One electron in B₂H₃¹²⁺, with neighbouring nuclei 0.8 bohr apart

Nuclei of charges 5, 5, 1, 1 and 1 are fixed at the two apices and then the waist of a triangular bipyramid with all edges 0.8 bohr. In atomic units and in the continuum, an electron has h = −∇²/2 − Σ Zₖ/rₖ. Bound its lowest level E.

Final and intermediate bounds are rounded outwards (lower ones down, upper ones up), with their coefficients rounded in the safe direction and distances between nuclei down. Gaps come from the printed bounds.

1. The united atom. With kinetic shares 5/13, 5/13, 1/13, 1/13, 1/13, h is an average of atoms of charge 13, so E ≥ −13²/2 = −84.5.

2. One function on each nucleus. With K = (κ² − ∇²)/2, each 1/rₖ is K/κ on e^(−κrₖ) and at most K/(2κ) on its K-orthogonal complement (Coulomb Sturmians). In K's inner product their normalized overlap is S = (1 + κd)e^(−κd) at distance d. So h's nth level is at least −κ²/2 if Σ Zₖ + λₙ ≤ 2κ, where λₙ is the nth largest eigenvalue of SₖₗZₗ.
At κ = 9.03, S is at most 0.0060 (d = 0.8) and 0.0001 (d = 0.8√(8/3)), and λ₁ is at most the largest row sum with the weights 1, 1, 0.015, 0.015, 0.015:
nuclei 1 and 2: 5 + 0.045·0.0060 + 5·0.0001 ≤ 5.001
nuclei 3, 4 and 5: 1 + (10.03·0.0060)/0.015 = 5.012
As 13 + 5.012 ≤ 2·9.03, E ≥ −9.03²/2 ≥ −40.78.

3. A ball around each nucleus. For any vector field F, −∇² ≥ div F − F². Take F outward, of size Z(1 − x²) with x = r/a, in disjoint balls of radius a, and zero outside. In a ball that leaves the potential −W, with W ≤ Z²(1 − x²)²/2 + 2Zx/a + Σ Zₖ/(dₖ − ax), summed over the other nuclei at distances dₖ. That sum is convex, so it lies below its chord. The resulting quartic is convex for x ≥ 0.6, and below that x² − x⁴/2 ≥ 0.82x². Outside the balls the attraction is harmonic, so it peaks on a surface, where it's below W. Hence E ≥ −max W.
Nuclei 1 and 2, a = 0.48: the chord runs from 3/0.8 + 5/1.306 ≤ 7.579 to 3/0.32 + 5/0.826 ≤ 15.43, so
W ≤ 20.079 + 28.69x − 25x² + 25x⁴/2 ≤ max(20.079 + 0.6·28.69 − 0.36·20.5, 36.269) ≤ 36.27.
Nuclei 3, 4 and 5, a = 0.32: the chord runs from 12/0.8 = 15 to 12/0.48 = 25, so
W ≤ 15.5 + 16.25x − x² + x⁴/2 ≤ max(15.5 + 0.6·16.25 − 0.36·0.82, 31.25) = 31.25.
So E ≥ −36.27.

4. A trial state. Put e^(−s) at nucleus 1, with s = 5r. Its kinetic energy is (1/2)·5², and its potential is 5·v(s), with v = 1/s − (1/s + 1)e^(−2s).
Charge 5 at the centre: v = 1.
Charge 3 at distance 0.8: s = 4 and v ≥ 0.24958.
Charge 5 at distance 0.8√(8/3): s ≤ 6.5320 and v ≥ 0.15309.
So E ≤ (1/2)·5² − 5·(5 + 3·0.24958 + 5·0.15309) ≤ −20.07.

Result: −36.27 ≤ E ≤ −20.07. Relative to the trial state's total binding, 20.07, the gaps are 321% (united atom), 103% (Sturmians) and 80.7% (balls). The nuclei repel by 33/0.8 + 25/(0.8√(8/3)) ≥ 60.38, so the total is at least 24.11, above the −25/2 of separated nuclei.

Second case. Nuclei of charges 5, 5, 1, 1 and 1 are fixed at the two apices and then the waist of a triangular bipyramid with all edges 1.2 bohr.

1. The united atom. As in the last case.

2. A ball around each nucleus.
Nuclei 1 and 2, a = 0.72: the chord runs from 3/1.2 + 5/1.959 ≤ 5.053 to 3/0.48 + 5/1.239 ≤ 10.29, so
W ≤ 17.553 + 19.13x − 25x² + 25x⁴/2 ≤ max(17.553 + 19.13²/(4·20.5), 24.183) ≤ 24.19.
Nuclei 3, 4 and 5, a = 0.48: the chord runs from 12/1.2 = 10 to 12/0.72 ≤ 16.67, so
W ≤ 10.5 + 10.84x − x² + x⁴/2 ≤ max(10.5 + 0.6·10.84 − 0.36·0.82, 20.84) = 20.84.
So E ≥ −24.19.

3. A trial state. Put e^(−s) at nucleus 1, with s = 5r. Its kinetic energy is (1/2)·5², and its potential is 5·v(s), with v = 1/s − (1/s + 1)e^(−2s).
Charge 5 at the centre: v = 1.
Charge 3 at distance 1.2: s = 6 and v ≥ 0.16665.
Charge 5 at distance 1.2√(8/3): s ≤ 9.7980 and v ≥ 0.10206.
So E ≤ (1/2)·5² − 5·(5 + 3·0.16665 + 5·0.10206) ≤ −17.55.

Result: −24.19 ≤ E ≤ −17.55. Relative to the trial state's total binding, 17.55, the gaps are 381% (united atom) and 37.8% (balls). The nuclei repel by 33/1.2 + 25/(1.2√(8/3)) ≥ 40.25, so the total is at least 16.06, above the −25/2 of separated nuclei.

Third case. Nuclei of charges 5, 5, 1, 1 and 1 are fixed at the two apices and then the waist of a triangular bipyramid with all edges 1.65 bohr.

1. The united atom. As in the last case.

2. A ball around each nucleus.
Nuclei 1 and 2, a = 0.99: the chord runs from 3/1.65 + 5/2.694 ≤ 3.675 to 3/0.66 + 5/1.704 ≤ 7.480, so
W ≤ 16.175 + 13.91x − 25x² + 25x⁴/2 ≤ max(16.175 + 13.91²/(4·20.5), 17.585) ≤ 18.54.
Nuclei 3, 4 and 5, a = 0.66: the chord runs from 12/1.65 ≤ 7.273 to 12/0.99 ≤ 12.13, so
W ≤ 7.773 + 7.888x − x² + x⁴/2 ≤ max(7.773 + 0.6·7.888 − 0.36·0.82, 15.161) ≤ 15.17.
So E ≥ −18.54.

3. A trial state. Put e^(−s) at nucleus 1, with s = 5r. Its kinetic energy is (1/2)·5², and its potential is 5·v(s), with v = 1/s − (1/s + 1)e^(−2s).
Charge 5 at the centre: v = 1.
Charge 3 at distance 1.65: s = 8.25 and v ≥ 0.12121.
Charge 5 at distance 1.65√(8/3): s ≤ 13.473 and v ≥ 0.074222.
So E ≤ (1/2)·5² − 5·(5 + 3·0.12121 + 5·0.074222) ≤ −16.17.

Result: −18.54 ≤ E ≤ −16.17. Relative to the trial state's total binding, 16.17, the gaps are 423% (united atom) and 14.7% (balls). The nuclei repel by 33/1.65 + 25/(1.65√(8/3)) ≥ 29.27, so the total is at least 10.73, above the −25/2 of separated nuclei.